Casimir inequalities for a spin-(3/2, ½, ½) Heisenberg strip with three sites, one triangle and one square per cell

Each cell n ∈ ℤ has spins aₙ, bₙ and cₙ of lengths 3/2, ½ and ½ (ħ = 1), and

H = Σₙ [2 (aₙ·bₙ + aₙ·cₙ + aₙ·aₙ₊₁ + bₙ·cₙ) + cₙ·aₙ₊₂].

Bound the ground-state energy per cell, e, in exact rationals by adding angular momenta.

Bounds and percentage ranges are rounded outwards (lower ends down, upper ends up). The gap and percentages come from the printed bounds.

Averaged over n, let x = ⟨aₙ·bₙ⟩, y = ⟨aₙ·cₙ⟩, z = ⟨aₙ·aₙ₊₁⟩, u = ⟨bₙ·cₙ⟩ and v = ⟨cₙ·aₙ₊₂⟩, so that e = 2x + 2y + 2z + 2u + v. A block here is two groups of spins, with one coupling inside each and one between them. The pairs in a group of total length A add up to [A(A + 1) − Σs(s + 1)]/2, and groups of lengths A ≥ B have a scalar product in [−B(A + 1), AB]. A block's lowest level is a linear inequality on the means, and a linear program combines these.

Single bonds give x ≥ −5/4, y ≥ −5/4, z ≥ −15/4, u ≥ −3/4 and v ≥ −5/4, so e ≥ −5/2 − 5/2 − 15/2 − 3/2 − 5/4 = −61/4 = −15.25.

Blocks of three spins:
- (a₁ + b₁ + c₁)² ≥ 3/4 (spin ½ or more) puts its three pairs' sum at or above (3/4 − 15/4 − 2×3/4)/2, so x + y + u ≥ −9/4 (the last optimum had −13/4).
- With b₁ + c₁ of length 0 or 1, 2 a₁·(b₁ + c₁) + 5 b₁·c₁ is at least 0 − 15/4 = −15/4 or −5 + 5/4 = −15/4, so 2x + 2y + 5u ≥ −15/4 (was −35/4).
- c₁·(a₁ + a₃) ≥ −½×(3 + 1), so y + v ≥ −2 (was −5/2).
- a₂·(a₁ + a₃) ≥ −3/2×(3 + 1), so z ≥ −3 (was −15/4).
Then e = x + (1/3)(x + y + u) + (1/3)(2x + 2y + 5u) + (y + v) + 2z ≥ −5/4 − 3/4 − 5/4 − 2 − 6 = −45/4 = −11.25. An optimal point is x = −5/4, y = −5/4, z = −3, u = 1/4, v = −3/4.

Blocks of four spins:
- a₂·(a₁ + b₂ + a₃) ≥ −3/2×(7/2 + 1), so x + 2z ≥ −27/4 (was −29/4).
Then e = (1/3)(x + y + u) + (1/3)(2x + 2y + 5u) + (x + 2z) + (y + v) ≥ −3/4 − 5/4 − 27/4 − 2 = −43/4 = −10.75. An optimal point is x = −5/4, y = −5/4, z = −11/4, u = 1/4, v = −3/4.

Blocks of up to five spins:
- a₂·(a₁ + b₂ + c₂ + a₃) ≥ −3/2×(4 + 1), so x + y + 2z ≥ −15/2 (was −8).
- With a₁ + c₁ of length 1 or 2, 4 b₁·(a₁ + c₁) + a₁·c₁ is at least −4 − 5/4 = −21/4 or −6 + 3/4 = −21/4, so 4x + y + 4u ≥ −21/4.
- a₃·(c₁ + a₂ + b₃ + a₄) ≥ −3/2×(4 + 1), so x + 2z + v ≥ −15/2.
Then e = (5/8)(x + y + 2z) + (1/3)(2x + 2y + 5u) + (1/12)(4x + y + 4u) + (3/8)(x + 2z + v) + (5/8)(y + v) ≥ −75/16 − 5/4 − 7/16 − 45/16 − 5/4 = −167/16 = −10.4375. An optimal point is x = −19/16, y = −1, z = −85/32, u = 1/8, v = −1.

Blocks of six spins:
- a₃·(c₁ + a₂ + b₃ + c₃ + a₄) ≥ −3/2×(9/2 + 1), so x + y + 2z + v ≥ −33/4 (was −17/2).
Then e = (1/4)(x + y + 2z) + (3/4)(x + y + 2z + v) + (1/3)(2x + 2y + 5u) + (1/12)(4x + y + 4u) + (1/4)(y + v) ≥ −15/8 − 99/16 − 5/4 − 7/16 − 1/2 = −41/4 = −10.25. An optimal point is x = −5/4, y = −5/4, z = −5/2, u = 1/4, v = −3/4.

All two-group blocks of up to six among nine consecutive spins (ordered a₁, b₁, c₁, a₂, …), with 24 unknowns, stay at −41/4.

From above, take products of blocks in which two groups at full length are coupled to their least total spin. The projection theorem gives the moments, and a bond between blocks has their product. Periods of 1, 2 and 3 cells were searched.
- Single spins, repeated every two cells: point a₁, b₂, c₂ up and b₁, c₁, a₂ down. Then x = −3/4, y = −3/4, z = −9/4, u = 1/4 and v = −3/4, so e ≤ −31/4 = −7.75.
- Pairs: nothing lower was found.
- Up to five spins: nothing lower was found.

Numerically, locally translation-invariant density matrices on 9 spins certify e ≥ −9.652 (2 s for the best cluster tried), and a matrix-product state of bond dimension 32 certifies e ≤ −9.312 (1 s). The gap between the rational bounds −41/4 and −31/4 is 2.50, about 27% of |e| ≈ 9.312. By the numerical bounds, the rational lower bound's own error is 23 to 38% of that gap.

The matrix-product state has x = −1.0285, y = −0.9651, z = −2.5092, u = 0.2435 and v = −0.7943 (uncertified). Its excess over −41/4, which includes its own error, is the sum of each inequality's slack times its multiplier:

inequality | slack | multiplier | product
x + y + 2z ≥ −15/2 | 0.4880 | 1/4 | 0.1220
x + y + 2z + v ≥ −33/4 | 0.4437 | 3/4 | 0.3328
2x + 2y + 5u ≥ −15/4 | 0.9803 | 1/3 | 0.3268
4x + y + 4u ≥ −21/4 | 1.1449 | 1/12 | 0.0954
y + v ≥ −2 | 0.2406 | 1/4 | 0.0602

These products, from the rounded means, add up to 0.9372.

With coupling J on the v bonds, e = 2x + 2y + 2z + 2u + Jv. The inequalities above give:

J | optimal x, y, z, u, v | e ≥
0 to 5/4 | −5/4, −5/4, −5/2, 1/4, −3/4 | −19/2 − (3/4)J
5/4 to 8 | −9/8, −3/4, −41/16, 0, −5/4 | −71/8 − (5/4)J